Delsarte–Yudin and Cohn–Woo three-point bounds for 49 particles on the sphere S¹² with the exponential repulsion exp(−1.5r)

N = 49 classical particles lie on the unit sphere in ℝ¹³, and r is the chord between two. The energy E sums exp(−1.5r) over all 1176 pairs, and E₀ is its minimum.

Bounds are rounded outwards (lower ones down, upper ones up). The percentages that pairs and triples leave or close come from the printed bounds, and shares of the slack are rounded so that they add up.

Write exp(−1.5r) as f(t), with t = x·y = 1 − r²/2. The zonal polynomials of S¹² are P₁ = t, P₂ = (13t² − 1)/12, P₃ = (5t³ − t)/4, P₄ = (85t⁴ − 30t² + 1)/56, … By the addition theorem, each structure factor S_k = 1 + (2/49) Σ_pairs P_k(t) is a sum of squares. For h = Σ c_k P_k,
E = 1200.5 c₀ − 24.5 h(1) + Σ_pairs (f − h) + 24.5 Σ_(k≥1) c_k S_k,
so E₀ ≥ 1200.5 c₀ − 24.5 h(1) if h ≤ f and c₁, c₂, … ≥ 0.

Where should h touch f? The uniform moments are ⟨t^j⟩ = 0, 1/13, 0, 1/65, … If S₁ to S_m vanished, a particle's 48 partners would have Σ t^j = 49⟨t^j⟩ − 1 = −1, 36/13, −1, −16/65, … up to j = m. Rule m, the Gauss or Radau quadrature for these sums, puts w partners at each root t of a polynomial. As f's derivatives are nonnegative, its Hermite interpolant there is an h ≤ f. Each has c_k ≥ 0, and proves E₀ ≥ 24.5 Σ w f. The last column is the rule's own 1 + Σ w P_(m+1)(t), which no real configuration can make negative. All entries are calculated from the unrounded t and w.
m | polynomial | t (w) | f(t) | lower bound | S_(m+1)
1 | 48t + 1 | −0.021 (48) | 0.1173 | 137.90 | −3.0
2 | (t + 1)(611t − 23) | −1 (2.71), 0.038 (45.29) | 0.04979, 0.1248 | 141.79 | −2.1
3 | 455t² + 156t − 23 | −0.454 (11.22), 0.111 (36.78) | 0.07745, 0.1354 | 143.274 | 1.1
At m = 4 the rule needs w = −7.4 at t = −1. Rule 3 has S₅ = 1.5, S₆ = 0.90, S₇ = 0.82, S₈ = 1.1, S₉ = 1.1, and nothing negative up to k = 16, so by duality those degrees add nothing.

For an explicit h of degree 3, round the nodes to −0.5, −0.5, 0.1, 0.1 (doubled where h is tangent). Calculated unrounded and shown to 6 decimals, f's divided differences are
order 0: 0.074417, 0.074417, 0.133659, 0.133659
order 1: 0.064447, 0.098738, 0.149436
order 2: 0.057152, 0.084496
order 3: 0.045574
h = 0.074417 + 0.064447(t + 0.5) + 0.057152(t + 0.5)² + 0.045574(t + 0.5)²(t − 0.1)
= 0.119789 + 0.128435t + 0.098169t² + 0.045574t³
= 0.12734 + 0.13755 P₁ + 0.090617 P₂ + 0.036459 P₃.
Here f − h = (t + 0.5)²(t − 0.1)² f⁽⁴⁾(ξ)/24 ≥ 0, h(1) = 0.391966 and E₀ ≥ 143.26.

Could real particles follow rule 3? Call its shells A, B. The polynomials ℓ_a = Σ ℓ_ak P_k that are 1 on shell a and 0 on the others are 0.1968 − 1.7685 P₁, 0.8032 + 1.7685 P₁. Sums of their products would be uniform averages, so a pair in shell c, at t, would carry 49 Σ ℓ_ak ℓ_bk P_k(t)/n_k − ℓ_a(1)δ_bc − ℓ_b(1)δ_ac triangles with the other sides a and b, where n_k = 1, 13 counts harmonics. The table uses the unrounded t and ℓ.
ab on c | Gram determinant | count
AA on A | 0.194 | −0.312
AB on A | 0.621 | 10.529
BB on A | 0.758 | 26.255
AA on B | 0.621 | 3.211
AB on B | 0.758 | 8.006
BB on B | 0.966 | 27.777
The count is negative for AA on A. About one particle, each of its B partners would see others at azimuthal cosines −0.472 (×8.006), 0.1 (×27.777), so (from the unrounded values) their structure factors on S¹¹ would start 0, 0, 0.23, 1.17, 1.43, 0.87.

For three distinct particles x, y, z let u = x·y, v = x·z, p = y·z − uv and q = (1 − u²)(1 − v²). The zonal polynomials of the azimuths about x become Q₀ = 1, Q₁ = p, Q₂ = (12p² − q)/11, Q₃ = (14p³ − 3pq)/11, Q₄ = (224p⁴ − 84p²q + 3q²)/143, Q₅ = (288p⁵ − 160p³q + 15pq²)/143, … Averaged over triples, M_k[i, j] = 47⟨u^i v^j Q_k⟩ + ⟨u^(i+j) (1 − u²)^k⟩ is positive semidefinite, by the same addition theorem, and the Gram determinant requires q ≥ p². A semidefinite program adds this up to total degree D, and interval arithmetic verifies its bound.
D | moments | nearest shells t (w) with w > 0.06, uncertified | lower bound | seconds
6 | 22 | −0.45 (11.1), −0.04 (0.8), 0.11 (36.1) | 143.279 | 0.1
8 | 40 | −0.48 (8.6), −0.29 (3.2), 0.11 (36), 0.38 (0.2) | 143.3074 | 0.4
10 | 66 | −0.57 (1.1), −0.46 (8.9), 0.01 (12.1), 0.14 (25.8) | 143.3156 | 0.8
12 | 101 | −0.67 (0.3), −0.47 (9.5), −0.09 (3.6), 0.08 (20.8), 0.16 (13.9) | 143.3190 | 1.6
14 | 146 | −0.52 (4.3), −0.41 (6), 0.01 (11.7), 0.14 (25.8), 0.31 (0.1) | 143.3203 | 5.3
16 | 203 | −0.54 (3.7), −0.41 (6.6), −0.11 (1.8), 0.06 (17.2), 0.15 (18.6) | 143.3224 | 19

The best of 1000 numerical descents has, numerically, 7 kinds of site, with t from −0.749 to 0.230. Its verified energy gives 143.3224 ≤ E₀ ≤ 143.3899. Random positions average 151.197, so the correlation energy (the amount that the upper bound saves) is 7.807. Pairs alone leave 1.5% of the correlation energy. Triples close 4.3% of that at D = 6, 28.8% at D = 8, 35.9% at D = 10, 38.8% at D = 12, 39.9% at D = 14 and 41.8% at D = 16, leaving 0.86%.

At D = 8 the gain over pairs (uncertified) falls to 56% without M₀, 21% without M₁ and 46% without M₂. It stays above 95% without any one of q ≥ p², M₃ and M₄. At D = 16, S₁ to S₅ are 0, 0.00069, 0.0011, 1.2, 1.4 in the relaxed optimum (where 0 means under 10⁻⁴) and 1.9×10⁻⁹, 0.0038, 0.011, 1.3, 1.3 in the trial. On the trial, the certificate's slack comes from penalized triangles (60%), M₃ (19%), M₂ (15%) and smaller terms (6%). No pair's slack can exceed the gap, so interval bounds on it show that a ground state has every r ≥ 0.11.